The lowest energy per electron in the attractive Hubbard model on the anisotropic triangular lattice

Spin-½ electrons move on an infinite two-dimensional lattice. The bond vectors, in the lattice basis, are of two types:
  α (sides): (1,0), (0,1), with t = 1
  β (one diagonal): (1,1), with t = 0.7
Each site has six bonds.

  H = −Σ_bonds t T_ij + Σ_sites U d_i,

with T_ij = Σ_σ (c†_iσ c_jσ + h.c.), n_i = n_i↑ + n_i↓ and d_i = n_i↑ n_i↓. Here U = −1. What is the least x = x_c for which H + xN ≥ 0 at every electron number N? Then −x_c is the infimum of the energy per electron.

Bounds are rounded outwards (lower ones down, upper ones up), and Lanczos's values of Δ up. Percentages come from the printed bounds.

A lower bound on x_c. A pair of energy Δ shows that x_c ≥ −Δ/2. The one-electron band is ε = −2 cos k₁ − 2 cos k₂ − 1.4 cos(k₁ + k₂). Apply c†_i↑ c†_i↓, summed over the cells R with phase exp(ik·R) at k = (0, 0), to the empty lattice. Lanczos's recursion from this state has the diagonal elements −1, −280/83, ≈−2.4927, ≈−2.4795, ≈−2.7172 and squared couplings 19.92, ≈17.664, ≈18.228, ≈17.061. Numbers marked ≈ are rounded from exact fractions, which the later steps use. Two vectors give Δ = −363/166 − √(38809/27556 + 19.92) ≤ −6.8050, and further ones −8.7593, −9.5893 and −10.0051.
A larger basis has every configuration, up to translation, that H reaches in a few steps from a pair within one site. With 127 of them, the lowest Δ is about −10.439 at k = (0, 0), −8.521 at (0, π/2), −4.105 at (0, π), −6.587 at (2π/3, −2π/3), −2.876 at (2π/3, 2π/3), −4.677 at (π, π/2) and −2.968 at (π, π). At k = (0, 0) the proved bounds are:
steps | configurations | x_c is at least
1 | 7 | 3.4503
2 | 19 | 4.4620
3 | 37 | 4.8587
4 | 61 | 5.0497
6 | 127 | 5.2197
9 | 271 | 5.3113
12 | 469 | 5.3475
One electron at k = (0, 0) has energy at most −5.4000, so x_c ≥ 5.4, which is better.

An upper bound. Spread the terms of one cell of H + xN over equivalent places in a cluster operator h, or in several (I, II, …). The whole is then a positive sum of symmetric copies of these, so if the empty state is lowest in each, it is an exact ground state. The table has the least x for which this was proved, with each type of term's total shared equally and with the shares optimized. In equal sharing, each of several clusters counts once for every symmetric copy that it has per cell. Sites are named by position, so 10 is the site at (1,0).
row | sites | bonds | equal weights | optimized | excess over 5.4 | seconds
(a) | 00 01; 00 11 | 1α; 1β | 6.256 | 5.656 | 4.7% | <0.1
(b) | 00 01 11 | 2α 1β | 5.596 | 5.574 | 3.2% | <0.1
(c) | 00 01 10 11 | 4α 1β | 5.784 | 5.532 | 2.4% | <0.1
(d) | 00 01 02 11 12 | 5α 2β | 5.778 | 5.507 | 2.0% | 0.1
(e) | 00 01 02 10 11 12 | 7α 2β | 5.880 | 5.490 | 1.7% | 0.3
(f) | 00 01 10 11 12 21 | 6α 3β | 5.983 | 5.490 | 1.7% | 0.3
(g) | 00 01 10 11 12 21 22 | 8α 4β | 5.839 | 5.477 | 1.4% | 0.8

Row (a), with sites numbered from 1 as listed, has bonds α 12 in I and β 12 in II. At x = 5.66, take
  h on I = −2 T_12 − 0.741(d_1 + d_2)/2 + 4.192(n_1 + n_2)/2.
  h on II = −0.7 T_12 − 0.259(d_1 + d_2)/2 + 1.468(n_1 + n_2)/2.
With 1, 2, … electrons the lowest levels are all positive: about 0.10, 0.002, 3.92, 7.64 on I; 0.03, 0.002, 1.37, 2.68 on II. So x_c ≤ 5.66. The table's 5.656 has a separate certificate, not shown, with less rounded coefficients.

Row (b) has bonds α 12 23, β 13. At x = 5.58, take
  h = −2(T_12 + T_23)/2 − 0.7 T_13 − 0.591(d_1 + d_3)/2 − 0.409 d_2 + 3.494(n_1 + n_3)/2 + 2.086 n_2.
The levels are all positive: about 0.06, 0.004, 2.35, 4.55, 7.46, 10.16. So x_c ≤ 5.58. The table's 5.574 has a separate certificate.

Row (c) has bonds α 12 13 24 34, β 14. At x = 5.54, take
  h = −2(T_12 + T_13 + T_24 + T_34)/4 − 0.7 T_14 − 0.71(d_1 + d_4)/2 − 0.29(d_2 + d_3)/2 + 3.524(n_1 + n_4)/2 + 2.016(n_2 + n_3)/2.
The levels are all positive: about 0.03, 0.004, 0.98, 1.87, 3.81, 5.67, 7.97, 10.08. So x_c ≤ 5.54. The table's 5.532 has a separate certificate.

Row (d) has bonds α 12 23 24 35 45, β 14 25. At x = 5.51, take
  h = −0.596 T_12 − 0.632 T_23 − 0.628 T_24 − 0.076 T_35 − 0.068 T_45 + 0.013 T_14 − 0.713 T_25 − 0.076 d_1 − 0.573 d_2 − 0.108 d_3 − 0.101 d_4 − 0.142 d_5 + 0.578 n_1 + 2.669 n_2 + 0.711 n_3 + 0.684 n_4 + 0.868 n_5.
The levels are all positive: about 0.02, 0.002, 0.57, 1.09, 1.76, 2.37, 3.23, 4.02, 7.20, 10.02. So x_c ≤ 5.51. The table's 5.507 has a separate certificate.

Row (g) is best, and equal weights reach only 5.596. Result: 5.4 ≤ x_c ≤ 5.477. So no larger complex can lie more than 0.077 per electron below the best of the trial states. The upper bound comes from row (g), by a separate certificate that is not shown.